Is there a complete gap above band 1 of a hexagonal lattice with plane group p6?

An atom in the infinite continuum has H = −∇² + V with

V = −2 [cos x + cos y + cos(x − y)] + 1.5 [cos(2x − y) + cos(x − 2y) + cos(x + y)] − 1.5 [cos 2x + cos 2y + cos(2x − 2y)] + 0.8 [cos(3x − 2y) + cos(2x + y) + cos(x − 3y)].

The coordinates are the phases bᵢ·r of the cell's reciprocal basis, so ∇² = ∂x² + ∂x∂y + ∂y², with energies in units of ħ²b₁²/2m. Reciprocal vectors G = (h, j) have integer entries, and |G|² = h² + hj + j². Bound Δ = min E₂(k) − max E₁(k), over the whole Brillouin zone of the primitive cell.

Bounds are rounded outwards (lower ones down, upper ones up), and squared distances are rounded up. Percentages and bounds on Δ come from the printed numbers, unless marked “before rounding” or “by slope”.

Term by term V ≥ −(2×3 + 1.5×3 + 1.5×3 + 0.8×3) = −17.4, and subdividing the cell proves V ≥ v = −4.81. Treated as separate oscillators (uncertified), the wells give no gap above band 1, to the digits shown.

well at (in units of π) | per primitive cell | V | curvatures κ | quanta √(2κ) | lowest level
(0, 1) | 3 | −4.80 | 5.10, 21.0 | 3.19, 6.48 | 0.04
(0.04, 0.28) | 6 | −4.22 | 1.12, 3.98 | 1.50, 2.82 | −2.06

Symmetry and time reversal leave 1/6 of the zone, a triangle with corners Γ = (0, 0), K′ = (2/3, −1/3) and K = (1/3, 1/3), where |k|² ≤ 1/3. Plane waves up to a cutoff give upper bounds. On the rest H(k) ≥ d(G) = (|G| − |k|max)² − 4.81. If every d exceeds −1.3, subtracting Σ V|G⟩⟨G|V/(d + 1.3) over them (Schur) gives a lower matrix, whose levels below −1.3 are lower bounds at every k. Where a coarse search puts the edges, the two matrices give:

G² up to | waves | least d | E₁ at K′ | E₂ at M = (1/2, 0)
3 | 13 | (√4 − 0.577)² − 4.81 ≈ −2.8 | ≤ −2.70, no lower bound | ≤ −0.88, no lower bound
4 | 19 | (√7 − 0.577)² − 4.81 ≈ −0.5 | [−9.93, −2.84] | [−9.79, −1.22]
13 | 55 | (√16 − 0.577)² − 4.81 ≈ 6.9 | [−2.8796, −2.8753] | [−1.500, −1.479]
27 | 97 | (√28 − 0.577)² − 4.81 ≈ 17.4 | [−2.87783, −2.87774] | [−1.49002, −1.48914]
49 | 187 | (√52 − 0.577)² − 4.81 ≈ 39.2 | [−2.87781, −2.87780] | [−1.48978, −1.48976]

With 187 waves, the symmetry points and corners show that Δ ≤ −1.48 + 2.88 = 1.4:

k | levels for V = 0 | E₁ | E₂
Γ | 0, 1 (×6) | [−2.89, −2.88] | [−1.38, −1.37]
M = (1/2, 0) | 1/4 (×2) | [−2.88, −2.87] | [−1.49, −1.48]
K′ | 1/3 (×3) | [−2.88, −2.87] | [−1.47, −1.46]

In between, use that H(k) − |k|² is affine in k. Cut the domain into six cells and freeze the lowest state of each centre. Its energy is at least E₁ and convex in k, so the corners prove E₁ ≤ −2.84:

corners | top Ritz value there
Γ, (1/3, −1/6), (1/6, 1/6) | −2.85, −2.85, −2.85
(1/6, 1/6), (1/3, −1/6), (1/3, 1/12) | −2.86, −2.85, −2.86
(1/6, 1/6), (1/3, 1/12), K | −2.86, −2.86, −2.84
(1/3, −1/6), (1/2, 0), (1/3, 1/12) | −2.85, −2.86, −2.86
(1/3, −1/6), K′, (1/2, 0) | −2.85, −2.84, −2.85
(1/3, 1/12), (1/2, 0), K | −2.86, −2.86, −2.84

For E₂, cut the domain afresh, and in each cell add to the lower matrix a large multiple of the projector on the centre's lowest state. That has rank one, so the least eigenvalue μ is still at most E₂. For any point c, μ − |k − c|² is concave in k, so its least value at the corners bounds the whole cell. With rounded entries this gives E₂ ≥ −1.53:

corners | μ there | c | squared distance to c | least difference
Γ, (1/3, −1/6), (1/6, 1/6) | −1.41, −1.48, −1.47 | (0.26, −0.02) | 0.07, 0.02, 0.03 | −1.50
(1/6, 1/6), (1/3, −1/6), (1/3, 1/12) | −1.45, −1.46, −1.49 | (0.33, 0.02) | 0.03, 0.04, 0.01 | −1.50
(1/6, 1/6), (1/3, 1/12), K | −1.47, −1.48, −1.50 | (0.29, 0.27) | 0.04, 0.03, 0.01 | −1.51
(1/3, −1/6), (1/2, 0), (1/3, 1/12) | −1.46, −1.51, −1.48 | (0.47, −0.03) | 0.06, 0.01, 0.02 | −1.52
(1/3, −1/6), K′, (1/2, 0) | −1.48, −1.50, −1.50 | (0.54, −0.17) | 0.05, 0.03, 0.03 | −1.53
(1/3, 1/12), (1/2, 0), K | −1.49, −1.50, −1.50 | (0.42, 0.17) | 0.03, 0.03, 0.03 | −1.53

Conversely, E₁ ≥ −2.877801 at K′ and E₂ ≤ −1.489768 at M = (1/2, 0), so Δ ≤ 1.388033. The slack is the distance to that, as a share of its size. Now bisect the worst cell repeatedly, each half keeping its parent's bound if that is better. Here the corner values and distances aren't rounded. For comparison, the last column uses only that √(E + 4.81) has slope at most 1 in k, with at least as many cells.

cells | max E₁ ≤ | min E₂ ≥ | Δ ≥ | slack | time | Δ ≥, by slope
1 + 1 | −2.76 | −1.66 | 1.10 | 21% | 34 ms | −0.74
6 + 6 | −2.846 | −1.518 | 1.328 | 4.3% | 0.2 s | 0.27
24 + 24 | −2.8700 | −1.4915 | 1.3785 | 0.69% | 0.8 s | 0.83
100 + 100 | −2.8761 | −1.4898 | 1.3863 | 0.12% | 3.4 s | 1.11
400 + 100 | −2.877713 | −1.489771 | 1.387942 | 0.0066% | 6.0 s | 1.25

So 1.387942 ≤ Δ ≤ 1.388033, and the gap is complete. Before rounding, the cutoff's uncertainty in the two levels behind the upper bound makes up 2.4% of this interval. Discarding the cells whose bounds rule them out puts the minimum within 0.019 of M = (1/2, 0), up to symmetry.

The same proof at other depths gives:

V scaled by | max E₁ | min E₂ | Δ
0.25 | [−0.31, −0.30] | [0.18, 0.20] | [0.48, 0.51]
0.5 | [−1.11, −1.10] | [−0.23, −0.22] | [0.87, 0.89]
0.75 | [−1.98, −1.96] | [−0.81, −0.80] | [1.15, 1.18]
1 | [−2.877801, −2.877713] | [−1.489771, −1.489768] | [1.387942, 1.388033]